Ground state of 25 particles with the logarithmic repulsion −ln r on a cone

25 identical classical particles lie on the cone z = 2ρ, ρ ≤ 1 (ρ is the distance from the z axis). Each of the 300 pairs adds v = −ln r, with r the straight-line distance. Enclose the lowest energy E₀ over all configurations.

Bounds are rounded outwards (lower ones down, upper ones up). Gaps come from the printed bounds.

The tangent in r² at r = 1.8 gives v ≥ −0.087787 − 0.15433r² (rounded outwards). All points lie in a ball of squared radius 1.5625, so Σ_pairs r² ≤ 976.5625, and E₀ ≥ −177.1. A regular 25-gon at ρ = 1 has the distances 0.251, 0.497, 0.736, 0.964, 1.176, 1.369, 1.541, 1.689, 1.81, 1.902, 1.965, 1.996. Unrounded, they give v = 1.384, 0.6984, 0.3062, 0.03718, −0.1618, −0.3141, −0.4324, −0.5239, −0.5931, −0.6430, −0.6753, −0.6912, so E₀ ≤ −40.2.

The best of 600 numerical descents (point group C1), with its particles grouped by place on the meridian, and with distances and energies from the unrounded positions:
particles | ρ | z | azimuths φ (°) | nearest r | Σv within
2 | 0 to 0.03 | 0 to 0.06 | 6 300 | 0.067 | 2.70
1 | 0.091 | 0.183 | 198 | 0.172 | 0
1 | 0.155 | 0.31 | 30 | 0.276 | 0
1 | 0.302 | 0.604 | 221 | 0.476 | 0
2 | 0.38 to 0.39 | 0.76 to 0.78 | 108 331 | 0.58 to 0.59 | 0.33
18 | 1 | 2 | 0 20 40 60 80 100 120 140 160 180 200 220 240 260 280 300 320 340 | 0.347 | −26.01
Pairs between rows add −68.34. The total, verified and rounded up, gives E₀ ≤ −91.32.

Let K(x, x′) = Σ_m K_m(s, s′) cos m(φ − φ′), s being the place on the meridian. If each K_m is a positive semidefinite form in a few functions of s, then Σ_ij K, with i = j included, is a sum of squares. Subtracting it and sharing the one-body terms among the pairs gives E₀ ≥ 300 min [v − 2K(x, x′) + W(x) + W(x′)] with W = −K(x, x)/24. With functions adapted to the trial configuration above, a semidefinite program picks K at sampled positions, and the minimum is then bounded rigorously on small cells that cover all positions. Its dual, the relaxed optimum, is a pair distribution that no configuration need have. The table gives its (uncertified) particle count and mean z in zones cut midway between the rows above. Gaps are relative to 25a|v′(a)| = 25.0, with a = 0.347 the median nearest distance.
functions for m = 0, 1, … | relaxed optimum | lower bound | gap | seconds
5 3 1 1 | 3.96 at ≈0, 0.01 at 0.15, 0.5 at 0.3, 0.92 at 0.58, 1.07 at 0.9, 18.54 at 1.98 | −109.4 | 72% | 5.4
6 4 3 2 1 1 | 3.8 at ≈0, 0.01 at 0.15, 0.49 at 0.27, 1.84 at 0.58, 0.36 at 0.97, 18.5 at 1.97 | −101.6 | 41% | 7.2
9 6 5 4 3 2 2 1 1 | 2.32 at ≈0, 0.27 at 0.17, 1.75 at 0.29, 0.76 at 0.62, 1.6 at 0.8, 18.3 at 2 | −93.89 | 10% | 11
12 10 8 7 6 5 4 3 3 2 1 1 1 | 1.88 at ≈0, 1.59 at 0.19, 0.57 at 0.36, 1.88 at 0.63, 0.75 at 0.84, 18.33 at 1.99 | −92.28 | 3.8% | 21
13 12 11 10 8 8 7 6 5 4 3 2 2 1 1 1 1 | 1.72 at 0.01, 1.46 at 0.16, 0.61 at 0.34, 1.07 at 0.53, 1.85 at 0.74, 18.29 at 2 | −92.20 | 3.5% | 32

A harmonic costs nothing on a thin ring where its own sum vanishes. On the trial's largest row, the unrounded angles give Σ_ij cos m(φ − φ′) = 0.001, 0.0005, 7×10⁻⁵, 7×10⁻⁸, 3×10⁻⁸, 0, 0, 0, 0, 0, 0, 1×10⁻⁸, 9×10⁻⁷, 1×10⁻⁶ for m = 1 to 14. Of the best kernel's gap of 0.88 (with shares from unrounded values), 13% is the trial's Σ_ij K, led by m = 0 (12%). Passing from sampled positions to whole cells loses 67%, and the rest is pairs above the minimum.

The number n of particles with z < 1.375 is 7 in the trial and 6.71 in the best kernel's relaxed optimum. Once n is fixed, pairs with two, one or no particles there can have separate minima. For n = 7 a new kernel gives 21 × (−0.29516) + 126 × (−0.29832) + 153 × (−0.315312) ≥ −92.03. One more kernel is made for n = 0 to 6 together and one for n = 8 to 25 together (53 s in all), and each n takes the best bound from any kernel, the earlier ones included:
n | E, at least
0 to 4 | −90.14
5 | −90.79
6 | −91.66
7 | −92.03
8 | −91.17
9 | −89.87
10 to 25 | −88.41
Bounds above −91.32 rule out all but n = 6 and 7 for a ground state. In all, −92.03 ≤ E₀ ≤ −91.32, a gap of 2.8% against the tangent's 343%.